Randomly cut springs in a harmonic breathing kagome lattice: the zero-point energy

Atoms of mass 1 on the infinite breathing kagome lattice (up and down triangles share corners) have one displacement x each. A site has 2 up bonds and 2 down bonds. A bond costs ½K(x_i − x_j)², with K = 1 (up) and 2 (down). Independently, with probability 1/2, each down bond is removed.
Bound the quantum ground-state energy per atom, e, with ħ = 1.

Bounds and ranges, including those in percent, are rounded outwards (lower ends down, upper ends up). Gaps and other percentages come from the printed bounds.

Let ξ = 1 or 0 be the factor on a down bond's stiffness, so that ξ_k = ⟨ξᵏ⟩ = 1/2 for every k ≥ 1. With D the force-constant matrix in mass-weighted coordinates, e = ½ tr √D per atom. This is 1.15934 to 1.15938 if every ξ = 1, and 0.57735 to 0.57736 if every ξ = 0. It is jointly concave in the ξ's and, as a trace norm, jointly convex in their square roots. By Jensen's inequality, the uniform crystal with ξ = 1/2 gives e ≤ 0.954, and that with ξ = 1/4 = ⟨√ξ⟩² gives e ≥ 0.819. Raising one ξ lowers D^(−1/2), and with it the slope of e in any other, so e is also concave in the probability. Two pure domains thus give e ≥ 1/2 × 1.15934 + 1/2 × 0.57735 ≥ 0.868.

At most μ₀ = 1 mode per atom can have ω > 0. The moments μ_k = tr Dᵏ per atom are sums over closed walks on the springs. Staying on one has the weight K(1/m_i + 1/m_j), and stepping to another at the same atom ±K/m. Using one down bond j times brings a factor ξ_j:
μ₁ = 2 + 4ξ₁ = 4
μ₂ = 6 + 16ξ₁ + 16ξ₂ + 8ξ₁² = 24
μ₃ = 18 + 72ξ₁ + 96ξ₂ + 48ξ₁² + 64ξ₃ + 96ξ₁ξ₂ − 16ξ₁³ = 168
μ₄ = 54 + 288ξ₁ + 512ξ₂ + 320ξ₁² + 512ξ₃ + 768ξ₁ξ₂ − 128ξ₁³ + 256ξ₄ + 512ξ₁ξ₃ + 288ξ₂² − 192ξ₁²ξ₂ = 1270

Now 2e sums ω over the modes, and μ_k sums ω²ᵏ. By Hölder's inequality, e ≤ ½√(μ₀μ₁) ≤ 1.0000 and e ≥ ½√(μ₁³/μ₂) ≥ 0.8164. Polynomials that are nonnegative for ω ≥ 0 and have no odd power beyond ω, summed over the modes, do better:
(ω − 1.5)²(ω − 2.5)²(ω² + 8ω + 19.75) = ω⁶ − 20.75ω⁴ + 238.1875ω² − 480ω + 277.734375 ≥ 0, so 960e ≤ 277.734375μ₀ + 238.1875μ₁ − 20.75μ₂ + μ₃, or e ≤ 0.9381.
ω(ω − 2)²(ω − 3)²(31ω³ + 310ω² + 1111ω + 1500) = 31ω⁸ − 842ω⁶ + 8623ω⁴ − 50004ω² + 54000ω ≥ 0, so 108000e ≥ 50004μ₁ − 8623μ₂ + 842μ₃ − 31μ₄, or e ≥ 0.8810.

Such polynomials with n double roots need the moments up to μ_2n, and the best roots are Gauss nodes. The moments are exact, from an expansion in the fluctuations of ξ with the listed number of terms.
n | μ_2n/μ_(2n−1) | terms | e ≥ | e ≤ | gap/upper bound | seconds from n − 1 to n
2 | 7.56 | 40 | 0.887 | 0.936 | 5.2% | 0.001
3 | 8.09 | 170 | 0.9017 | 0.9237 | 2.4% | 0.002
4 | 8.31 | 648 | 0.9086 | 0.9201 | 1.2% | 0.003
5 | 8.44 | 2418 | 0.9114 | 0.9188 | 0.81% | 0.006
6 | 8.52 | 8702 | 0.9129 | 0.9179 | 0.54% | 0.02
8 | 8.61 | 110549 | 0.91463 | 0.91719 | 0.28% | 0.4
10 | 8.67 | 1355278 | 0.91535 | 0.91688 | 0.17% | 9
In all, 0.91535 ≤ e ≤ 0.91688.

The random mixture lies 5.4% to 5.6% above two pure domains. At other probabilities, with n = 9:
probability | μ₁ | μ₂ | e ≥ | e ≤ | excess over domains
0.1 | 5.6 | 41.28 | 1.11471 | 1.11528 | 1.22% to 1.29%
0.25 | 5 | 34.5 | 1.04447 | 1.04523 | 3.01% to 3.10%
0.75 | 3 | 14.5 | 0.7621 | 0.7677 | 5.4% to 6.3%
0.9 | 2.4 | 9.28 | 0.6547 | 0.6601 | 3.0% to 3.9%